Exactly solvable pieces for the spin-1/2 Heisenberg model on a five-coordinated tetragonal net, J = (1, 2/3, 1/4)

Spins 1/2 sit on an infinite five-coordinated tetragonal net. Its 3D cell has four sites (A1 to A4), and A4(0,0,−1) is A4 shifted by (0,0,−1) cells. Each cell's ten bonds form three symmetry classes:
class 1, J₁ = 1: A1–A2, A1–A4(0,0,−1), A2–A3, A3–A4 (making chains)
class 2, J₂ = 2/3: A1–A3(0,1,0), A2–A4(−1,0,0) (making dimers)
class 3, J₃ = 1/4: A1–A1(0,0,1), A2–A2(0,0,1), A3–A3(0,0,1), A4–A4(0,0,1) (making chains)
H = Σ J Sᵢ·Sⱼ counts each bond once, with ħ = 1. Bound the ground-state energy per site, e.

Decimal bounds are rounded outwards (lower ones down, upper ones up). Gaps and percentages come from the printed numbers.

Let cₖ be the mean of ⟨S·S⟩ over class k. The classes have 1, 1/2 and 1 bonds per site, so e = c₁ + (1/3)c₂ + (1/4)c₃. An operator inequality on a small piece, averaged over its symmetry copies, constrains c₁, c₂ and c₃ in any state. Minimizing e under such constraints gives a lower bound. A piece's sites are numbered as listed, and a sum of spins shares its letter with its quantum number.

Single bonds allow −3/4 ≤ c₁, c₂, c₃ ≤ 1/4, so e ≥ −19/16, with the optimum c = (−3/4, −3/4, −3/4).

Stars.
(a) On the three-arm star {A1, A2, A3(0,1,0), A4(0,0,−1)}, K = S₂+S₃+S₄ and T = S₁+K give S₁·K = (1/2)T(T+1) − (1/2)K(K+1) − 3/8, with minimum −5/4 at (K, T) = (3/2, 1) (next −3/4 at (1/2, 0), then 1/4 at (1/2, 1)). Its bonds 1–2, 1–4 (class 1) and 1–3 (class 2) give 2c₁ + c₂ ≥ −5/4, which the last optimum's −9/4 violates.
(b) The three-arm star {A1, A2, A1(0,0,1), A4(0,0,−1)} has the levels of (a). Its bonds 1–2, 1–4 (class 1) and 1–3 (class 3) give 2c₁ + c₃ ≥ −5/4, which the last optimum's −9/4 violates.
(c) On the four-arm star {A1, A2, A1(0,0,1), A1(0,0,−1), A4(0,0,−1)}, K = S₂+S₃+S₄+S₅ and T = S₁+K give S₁·K = (1/2)T(T+1) − (1/2)K(K+1) − 3/8, with minimum −3/2 at (K, T) = (2, 3/2) (next −1 at (1, 1/2), then 0 at (0, 1/2)). Its bonds 1–2, 1–5 (class 1) and 1–3, 1–4 (class 3) give 2c₁ + 2c₃ ≥ −3/2, which the last optimum's −3 violates.
By (a), (b) and (c), e = (1/3)(2c₁ + c₂) + (1/12)(2c₁ + c₃) + (1/12)(2c₁ + 2c₃) ≥ −5/12 − 5/48 − 1/8 = −31/48, now at c = (−1/2, −1/4, −1/4).

Complete multipartite pieces.
(d) On the square {A1, A4, A1(0,0,1), A4(0,0,−1)} (opposite corners first), K = S₁+S₂, L = S₃+S₄ and T = K+L give K·L = (1/2)T(T+1) − (1/2)L(L+1) − (1/2)K(K+1), with minimum −2 at (K, L, T) = (1, 1, 0) (next −1 at (1, 1, 1)). Its bonds 1–4, 2–3 (class 1) and 1–3, 2–4 (class 3) give 2c₁ + 2c₃ ≥ −2, which the last optimum's −3/2 satisfies.
They gain nothing, as c = (−1/2, −1/4, −1/4) still satisfies both inequalities kept for these pieces. The other is 2c₂ + 2c₃ ≥ −2, from equal weights on the square {A1, A3(0,1,1), A1(0,0,1), A3(0,1,0)} (opposite corners first).

Trial states give upper bounds.
Point the spins in a plane, with A1 at 0°, A2 at 140°, A3 at 285°, A4 at 70°, and turn them by 110°, 255° and 215° per cell along the three axes. Then c₁ = (1/16)cos 140° + (3/16)cos 145°, c₂ = (1/4)cos 180° and c₃ = (1/4)cos 145°, so e ≤ −0.3359.
Put A2 and A3 down and A1 and A4 up, reversing with each step along the third axis. Then 3 of 4, 2 of 2 and 4 of 4 bonds are antiparallel, so c = (−1/8, −1/4, −1/4) and e ≤ −13/48 < −0.2708.
On each antiparallel bond of class 1 or 2, with i up and j down, now apply exp(−2iθ SˣᵢSʸⱼ), and write s = sin θ, u = cos θ. These gates commute, and a partner of spin S shortens a site's mean spin by u^(2S). Summing 2S over a site's partners gives m = 3 (A1, A4) and 2 (A2, A3). With g = uᵐ⁻¹, a gated bond's ⟨S·S⟩ is multiplied by gᵢgⱼ + s(gᵢ + gⱼ), and any other's by u^(2S) for each partner that its ends don't share:
  c₁ = −(1/8)u³ − (1/8)su − (1/4)su²
  c₂ = −(1/4)u³ − (1/4)su − (1/4)su²
  c₃ = −(1/8)u⁴ − (1/8)u⁶
At s = 0.4, c ≈ (−0.2261, −0.3681, −0.1623) and e ≤ −0.3893.
Or isolate the bonds {A1, A2} and {A3, A4}, repeated in every cell. Rotation-averaged ground states make all other bonds vanish. So e ≤ (−2 × 3/4)/4 = −3/8 = −0.375.

Each row keeps the pieces above it, except in the last column. Gaps run from the exact fractions above to the −0.3893 of the gated state, relative to its magnitude.
pieces added | inequalities kept for these pieces (the strongest for each left side) | e ≥ | gap | e ≥ from these and single bonds
single bonds | 6 | −1.1875 | 205% | −1.1875
stars | 13 | −0.6459 | 66% | −0.6459
complete multipartite pieces | 2 | −0.6459 | 66% | −1.0625
The last column also rests on:
  for complete multipartite pieces, e = (3/4)c₁ + (1/3)c₂ + (1/8)(2c₁ + 2c₃) ≥ −9/16 − 1/4 − 1/4 = −17/16
Of the inequalities kept in all rows together, ten aren't printed above, as no bound in the table needs them.

So −0.6459 ≤ e ≤ −0.3893. The gated state leaves slack 0.4297 in (a), 0.6355 in (b) and 0.7232 in (c). Multiplied by 1/3, 1/12 and 1/12, that is 56%, 21% and 23% of the gap of 0.2566. With e ≤ −0.3893, single bonds and the lettered inequalities force c₁ ≤ 0.049.

Varying J₃ alone also uses:
  2c₁ ≥ −1, from equal weights on the two-arm star {A1, A2, A4(0,0,−1)}
  c₂ + 2c₃ ≥ −5/4, from equal weights on the three-arm star {A1, A1(0,0,1), A1(0,0,−1), A3(0,1,0)}
  c₁ + 2c₃ ≥ −5/4, from equal weights on the three-arm star {A1, A2, A1(0,0,1), A1(0,0,−1)}
  2c₁ + c₂ + 2c₃ ≥ −7/4, from equal weights on the five-arm star {A1, A2, A1(0,0,1), A1(0,0,−1), A3(0,1,0), A4(0,0,−1)}
The bound is then a broken line:
J₃ | optimal c | e ≥
0 to 1 | (−1/2, −1/4, −1/4) | −7/12 − (1/4)J₃
1 to 2 | (−1/4, −1/4, −1/2) | −1/3 − (1/2)J₃